The second electron miniband of a GaAs/AlGaAs superlattice with ten layers in 51.2 nm

At zero in-plane momentum, an electron's envelope u(z) has H = −(d/dz) p (d/dz) + V, with p = (38.1/m) meV nm² for a relative mass m. These model layers repeat without end:

layer | material | d (nm) | V (meV) | m
1 | Al0.2Ga0.8As | 3.5 | 165 | 0.084
2 | GaAs | 6 | 0 | 0.067
3 | Al0.3Ga0.7As | 2 | 250 | 0.092
4 | GaAs | 8 | 0 | 0.067
5 | Al0.2Ga0.8As | 4 | 165 | 0.084
6 | GaAs | 7 | 0 | 0.067
7 | Al0.2Ga0.8As | 1.5 | 165 | 0.084
8 | GaAs | 10 | 0 | 0.067
9 | Al0.4Ga0.6As | 1.2 | 330 | 0.1
10 | GaAs | 8 | 0 | 0.067

Enclose miniband 2 for all Bloch vectors, in meV.

All bounds are rounded outwards (lower ones down, upper ones up). Widths, gaps and percentages come from the printed bounds.

A free (Neumann) cut lets u jump, so it can only lower the levels. A hard (Dirichlet) one forces u = 0, and can only raise them. Neither leaves any dependence on the Bloch vector. Cutting all ten interfaces leaves boxes with levels V + p(jπ/d)², from j = 0 if free and j = 1 if hard. Here p ≈ 453.6, 568.7, 414, 568.7, 453.6, 568.7, 453.6, 568.7, 381, 568.7 and pπ²/d² ≈ 365, 156, 1022, 87.7, 280, 115, 1990, 56.1, 2611, 87.7. Rounded outwards, the free levels start 0, 0, 0 and the hard ones 57, 88, 88.

Cutting through the middles of layers 1, 3, 5, 7 and 9 leaves five wells.

between layers | lowest free levels ≥ | lowest hard levels ≤
1 and 3 | 43.7 | 73.2
3 and 5 | 32.2 | 47.5, 190.5
5 and 7 | 30.2, 135.3 | 60.8
7 and 9 | 18.7, 87.8 | 41.1, 164.9
9 and 1 | 30.3 | 51.6

Sorted, these put miniband 2 in [30.2, 47.5] and miniband 3 above 30.3, which doesn't separate them.

Each level is certified by a count. A layer's solution with end values u and w gives ⟨H − E⟩ = a(u² + w²) − 2buw, where q = √(|E − V|/p), a = pq cot qd and b = pq/sin qd (hyperbolic if E < V). Adding these forms gives an exact Schur complement, a cyclic matrix in which neighbouring interfaces couple by −b (the last by +b if u is antiperiodic). So the levels below E number Σ ⌊qd/π⌋, over layers with E > V, plus that matrix's negative pivots (Wittrick–Williams).

By Floquet theory the bottom of miniband 2 is the second antiperiodic level. At E = 35.7, with p and q unrounded in the later columns:

layer | E − V | q | qd | a | b
1 | −129.3 | 0.5339 | 1.869 | 253.99 | 76.57
2 | 35.7 | 0.2506 | 1.503 | 9.62 | 142.81
3 | −214.3 | 0.7194 | 1.439 | 333.44 | 149.78
4 | 35.7 | 0.2506 | 2.004 | −65.98 | 157.02
5 | −129.3 | 0.5339 | 2.136 | 249.03 | 58.04
6 | 35.7 | 0.2506 | 1.754 | −26.39 | 144.90
7 | −129.3 | 0.5339 | 0.801 | 364.43 | 272.32
8 | 35.7 | 0.2506 | 2.506 | −192.97 | 239.87
9 | −294.3 | 0.8789 | 1.055 | 427.32 | 265.47
10 | 35.7 | 0.2506 | 2.004 | −65.98 | 157.02

From the interface before layer 1, the diagonal is 188.01, 263.61, 343.06, 267.46, 183.05, 222.64, 338.04, 171.46, 234.35, 361.34 and the corner entry 157.02. These rounded entries have pivots 188, 232, 255, 180, 45.8, 149, 197, −205, 515, 11.7, of the same signs as the exact ones, so the count is 0 + 1 = 1 and the bottom is above 35.7.

The top of miniband 2 is the second periodic level. At E = 37:

layer | E − V | q | qd | a | b
1 | −128 | 0.5312 | 1.859 | 252.936 | 76.938
2 | 37 | 0.2551 | 1.530 | 5.851 | 145.171
3 | −213 | 0.7172 | 1.434 | 332.755 | 150.054
4 | 37 | 0.2551 | 2.041 | −73.653 | 162.681
5 | −128 | 0.5312 | 2.125 | 247.925 | 58.393
6 | 37 | 0.2551 | 1.786 | −31.640 | 148.463
7 | −128 | 0.5312 | 0.797 | 363.826 | 272.602
8 | 37 | 0.2551 | 2.551 | −216.268 | 260.407
9 | −293 | 0.8769 | 1.052 | 426.869 | 265.677
10 | 37 | 0.2551 | 2.041 | −73.653 | 162.681

From the interface before layer 1, the diagonal is 179.283, 258.787, 338.606, 259.102, 174.272, 216.285, 332.186, 147.558, 210.601, 353.216 and the corner entry −162.681. These rounded entries have pivots 179, 226, 245, 167, 16.1, 4.2, −4882, 163, −206, 63.3, of the same signs as the exact ones, so the count is 0 + 2 = 2 and the top is below 37.

Bisecting on the same count gives the levels for each choice of cut:

cut at | bottom ≥ | top ≤ | excess over the last row's width | time
every interface | 0 | 88 | 7757% | –
every barrier | 30.2 | 47.5 | 1445% | 0.5 s
middle of layer 1 only | 35.63 | 36.98 | 21% | 0.1 s on average
middle of layer 2 only | 35.59 | 37.63 | 82% | –
middle of layer 3 only | 33.94 | 38.27 | 287% | –
middle of layer 4 only | 35.59 | 38.36 | 147% | –
middle of layer 5 only | 34.95 | 38.08 | 179% | –
middle of layer 6 only | 35.57 | 37.09 | 36% | –
middle of layer 7 only | 31.56 | 36.92 | 379% | –
middle of layer 8 only | 26.3 | 38.2 | 963% | –
middle of layer 9 only | 32.40 | 36.96 | 307% | –
middle of layer 10 only | 34.95 | 36.91 | 75% | –
no cut | 35.79 | 36.91 | – | 0.2 s

The free cut in layer 7 loses about 4.2 at the bottom. Adding γu² just after it and subtracting γu² just before it changes nothing in the uncut crystal, but makes the bound 35.25 at γ = −82, 35.79 at γ = −160 and 34.81 at γ = −330 meV nm. These γ are chosen from the uncut crystal's edge state, as about half, once and twice its p(du/dz)/u ≈ −164 there.

With no cut, the bottom is also at most 35.80 and the top at least 36.90, so the width lies in [1.10, 1.12]. Miniband 1 ends in [23.71, 23.72], so the gap below lies in [12.07, 12.09]. Miniband 3 starts in [38.35, 38.36], so the gap above lies in [1.44, 1.46].